Proving the ground-state spin of a seven-site cluster with 15 bonds as a site energy varies

The seven sites have one orbital each, and the 15 bonds are 1–2–3–4–5, 1–4, 1–6, 1–7, 2–4, 2–5, 2–6, 2–7, 3–6, 3–7, 4–6 and 4–7. The Hamiltonian is H = −t Σ hᵢⱼ + U Σ nᵢ↑nᵢ↓, where hᵢⱼ = Σσ (c†ᵢσ cⱼσ + h.c.) hops along a bond. Here t = 1 and U = 4, so energies are in units of t.

Let H(λ) be this Hamiltonian with the energy of sites 1, 3 and 6 lowered by λ. E(S) is the finite model's lowest energy with six electrons and total spin S. Which spin is lowest at each point of 1 ≤ λ ≤ 5?

Lower bounds are rounded down, intervals where the spin is proved are rounded inwards, and those that contain a crossing outwards. Percentages come from the printed intervals.

Values on a grid prove nothing in between, but each E is a minimum of functions linear in λ, and so is concave. It therefore lies above the chord through any two lower bounds, between their points, and below the straight line ⟨H(λ)⟩ of any one trial state, whose slope is that state's occupation of the shifted sites, with a minus sign. The lower bounds below come from verified Cholesky factorizations (the numbers of multiplets are 490 for S = 0 and 588 for S = 1; 1.9 s in all), and the lines from the lowest state at each point, rounded upwards.

λ | E(0) ≥ | line above E(0) | E(1) ≥ | line above E(1) | other spins ≥
1 | −9.6443 | −6.7309 − 2.9133λ | −9.4667 | −6.528 − 2.9386λ | −8.8047
1.6 | −11.4152 | −6.6319 − 2.9895λ | −11.3598 | −5.9328 − 3.3918λ | −10.6131
1.74 | −11.8349 | −6.6016 − 3.0076λ | −11.8366 | −5.8865 − 3.4195λ | −11.0658
2 | −12.6214 | −6.5365 − 3.0424λ | −12.7326 | −5.7872 − 3.4726λ | −11.9118
3 | −16.2756 | −4.8152 − 3.82λ | −16.3149 | −5.2218 − 3.6976λ | −15.2311
3.3 | −17.4310 | −4.6185 − 3.8825λ | −17.4352 | −4.9893 − 3.7714λ | −16.2476
3.5 | −18.2117 | −4.4766 − 3.9242λ | −18.1945 | −4.8175 − 3.8219λ | −16.9308
4 | −20.2007 | −4.0671 − 4.0333λ | −20.1377 | −4.3318 − 3.9514λ | −18.6576
5 | −24.3819 | −2.4461 − 4.3871λ | −24.2189 | −3.1788 − 4.208λ | −22.1908

The lines above E(0) from λ = 4 and 5 meet at λ ≈ 4.58168, at a height of −22.5464. The nearest rival chord, under E(1), is at −22.5117 there and clears both ends too, so S = 0 on that whole interval. Between λ = 1.6 and 1.74, the chord under E(1) minus the line −6.6319 − 2.9895λ above E(0) goes from 0.0553 to −0.00297, which gives S = 0 from 1.6 up to 1.732. Between λ = 3.3 and 3.5, the chord under E(0) minus the line −4.9893 − 3.7714λ above E(1) goes from 0.00392 to −0.0225, which gives S = 1 from 3.3 up to 3.329. The points were chosen one at a time, each near the middle of a long stretch that was still open. Using every interval's chords and the lines from its two ends, they decide this much:

point added | proved | share of the range left open
1 and 5 | S = 0 on (1, 1.22) and (4.77, 5) | 89%
3 | S = 0 on (1, 1.34) and (4.63, 5); S = 1 on (2.9, 3.1) | 77%
2 | S = 0 on (1, 1.5) and (4.63, 5); S = 1 on (1.78, 3.1) | 45%
4 | S = 0 on (1, 1.5) and (3.71, 5); S = 1 on (1.78, 3.17) | 21%
3.5 | S = 0 on (1, 1.5) and (3.4, 5); S = 1 on (1.78, 3.22) | 12%
1.6 | S = 0 on (1, 1.72) and (3.4, 5); S = 1 on (1.75, 3.22) | 5.3%
3.3 | S = 0 on (1, 1.724) and (3.352, 5); S = 1 on (1.748, 3.329) | 1.2%
1.74 | S = 0 on (1, 1.735) and (3.352, 5); S = 1 on (1.737, 3.329) | 0.63%

The singlet and the triplet cross somewhere in 1.735 ≤ λ ≤ 1.737. At λ = 1.74 their lines' slopes are −3.0076 and −3.4195, so raising λ favours the triplet. The triplet and the singlet cross somewhere in 3.329 ≤ λ ≤ 3.352. At λ = 3.3 their lines' slopes are −3.7714 and −3.8825, so raising λ favours the singlet.